The equation of state of the spinless t–V model on the chain

Spinless fermions move on an infinite one-dimensional lattice. The bonds are j–(j+1). Each site has two bonds.

  H = Σ_bonds [−t T_ij + V n_i n_j],

with T_ij = c†_i c_j + h.c. and n_i = c†_i c_i. Here t = 1 and V = 2. Let e(n) be the ground-state energy per site at n fermions per site. What do bounds on it prove about the chemical potential, the charge gap at n = 1/2 and phase separation?

Bounds are rounded outwards (lower ones down, upper ones up), the lines' intercepts down and trial values Φ up. Percentages come from the printed numbers.

Lower bounds come from Anderson's argument. In a symmetry-averaged state equivalent terms have equal means, so one cell of H − μ Σ n_i has the same mean as any cluster operator h with the same total coefficient for each type of term. That mean is at least the lowest level of h over all particle numbers. The coefficients are optimized on the sites 0 1 2 3 4 5, and then on 0 1 2 3 4 5 6 7 8 9 10 11 12, in 1 s a point. Upper bounds are from matrix-product states of bond dimension up to 56. The gap between the two is given relative to the energy that the upper bound gains over uncorrelated sites, filled at random.

At n = 1/2, with sites numbered from 1 as listed, the coefficients on six sites, at μ = 1.7, round to
  h = −0.17(T_12 + T_56)/2 − 0.5(T_23 + T_45)/2 − 0.33 T_34 + 0.33(n_1 n_2 + n_5 n_6)/2 + (n_2 n_3 + n_4 n_5)/2 + 0.67 n_3 n_4 − 0.06(n_1 + n_6)/2 − 0.57(n_2 + n_5)/2 − 1.07(n_3 + n_4)/2.
With 0, 1, 2, … fermions the lowest levels are about 0.00, −0.96, −1.283, −1.284, −1.18, −0.76, 0.30. The proved minimum gives e ≥ −1.2843 + 1.7 × 0.5 = −0.4343.

The table's other lower bounds, including all those on 13 sites, come from separate certificates that are not shown. Unless stated otherwise, what follows uses the better lower bound in each row. Each certificate holds at every density, as a line of slope μ below e(n).
n | lower bound, 6 sites | lower bound, 13 sites | upper bound | uncorrelated sites | gap | the better bound's line
1/5 | −0.3846 | −0.3719 | −0.3682 | 0.0800 | 0.83% | −0.0663 − 1.528n
1/4 | −0.4531 | −0.4403 | −0.4352 | 0.1250 | 0.91% | −0.1498 − 1.162n
1/3 | −0.5394 | −0.5096 | −0.5028 | 0.2222 | 0.94% | −0.376 − 0.401n
1/2 | −0.4343 | −0.3949 | −0.3862 | 0.5000 | 0.98% | −1.3949 + 2n
2/3 | 0.1273 | 0.1571 | 0.1638 | 0.8889 | 0.92% | −2.7763 + 4.4n
3/4 | 0.5469 | 0.5596 | 0.5648 | 1.1250 | 0.93% | −3.3112 + 5.161n
4/5 | 0.8154 | 0.8281 | 0.8318 | 1.2800 | 0.83% | −3.5943 + 5.528n
Exactly, e(0) = 0 and e(1) = 2.

Since e is convex, its slopes on either side of n lie between those of any chords to a lower and a higher density. The best chords give:
  n = 1/5: μ ≥ (−0.3719 − 0)/0.2 ≥ −1.86 and μ ≤ (−0.4352 + 0.3719)/0.05 ≤ −1.26
  n = 1/4: μ ≥ (−0.4403 + 0.3682)/0.05 ≥ −1.45 and μ ≤ (−0.5028 + 0.4403)/(1/12) ≤ −0.75
  n = 1/3: μ ≥ (−0.5096 + 0.4352)/(1/12) ≥ −0.90 and μ ≤ (−0.3862 + 0.5096)/(1/6) ≤ 0.75
  n = 1/2: μ ≥ (−0.3949 + 0.5028)/(1/6) ≥ 0.64 and μ ≤ (0.1638 + 0.3949)/(1/6) ≤ 3.36
  n = 2/3: μ ≥ (0.1571 + 0.3862)/(1/6) ≥ 3.25 and μ ≤ (0.5648 − 0.1571)/(1/12) ≤ 4.90
  n = 3/4: μ ≥ (0.5596 − 0.1638)/(1/12) ≥ 4.74 and μ ≤ (0.8318 − 0.5596)/0.05 ≤ 5.45
  n = 4/5: μ ≥ (0.8281 − 0.5648)/0.05 ≥ 5.26 and μ ≤ (2 − 0.8281)/0.2 ≤ 5.86
The charge gap at n = 1/2, the jump of the slope, is at most 3.36 − 0.64 = 2.72. Chords cannot show that it is positive.

If two densities coexist, e is linear between them. That rules out these pairs, and any that enclose them:
  0 and 1/4: mixed with weights 1/5 and 4/5, they have energy at least −0.3523, but e(1/5) ≤ −0.3682;
  1/5 and 1/3: mixed with weights 5/8 and 3/8, they have energy at least −0.4236, but e(1/4) ≤ −0.4352;
  1/4 and 1/2: mixed with weights 2/3 and 1/3, they have energy at least −0.4252, but e(1/3) ≤ −0.5028;
  1/3 and 2/3: mixed with weights 1/2 and 1/2, they have energy at least −0.1763, but e(1/2) ≤ −0.3862;
  1/2 and 3/4: mixed with weights 1/3 and 2/3, they have energy at least 0.2414, but e(2/3) ≤ 0.1638;
  2/3 and 4/5: mixed with weights 3/8 and 5/8, they have energy at least 0.5764, but e(3/4) ≤ 0.5648;
  3/4 and 1: mixed with weights 4/5 and 1/5, they have energy at least 0.8476, but e(4/5) ≤ 0.8318.

At a given μ the density minimizes e − μn. A line a + sn and a trial value Φ of e − μn then require a + (s − μ)n ≤ Φ.
  At μ = 0 the state with n = 1/3 reaches −0.5028, so n ≥ (−0.5028 + 0.3760)/(−0.401) ≥ 0.31 and n ≤ (−0.5028 + 1.3949)/2 ≤ 0.45.
  At μ = 1.5 the state with n = 1/2 reaches −1.1362, so n ≥ (−1.1362 + 0.3760)/(−0.401 − 1.5) ≥ 0.39 and n ≤ (−1.1362 + 1.3949)/(2 − 1.5) ≤ 0.52.
  At μ = 2.5 the state with n = 1/2 reaches −1.6362, so n ≥ (−1.6362 + 1.3949)/(2 − 2.5) ≥ 0.48 and n ≤ (−1.6362 + 2.7763)/(4.4 − 2.5) ≤ 0.61.
  At μ = 4 the state with n = 2/3 reaches −2.5028, so n ≥ (−2.5028 + 1.3949)/(2 − 4) ≥ 0.55 and n ≤ (−2.5028 + 2.7763)/(4.4 − 4) ≤ 0.69.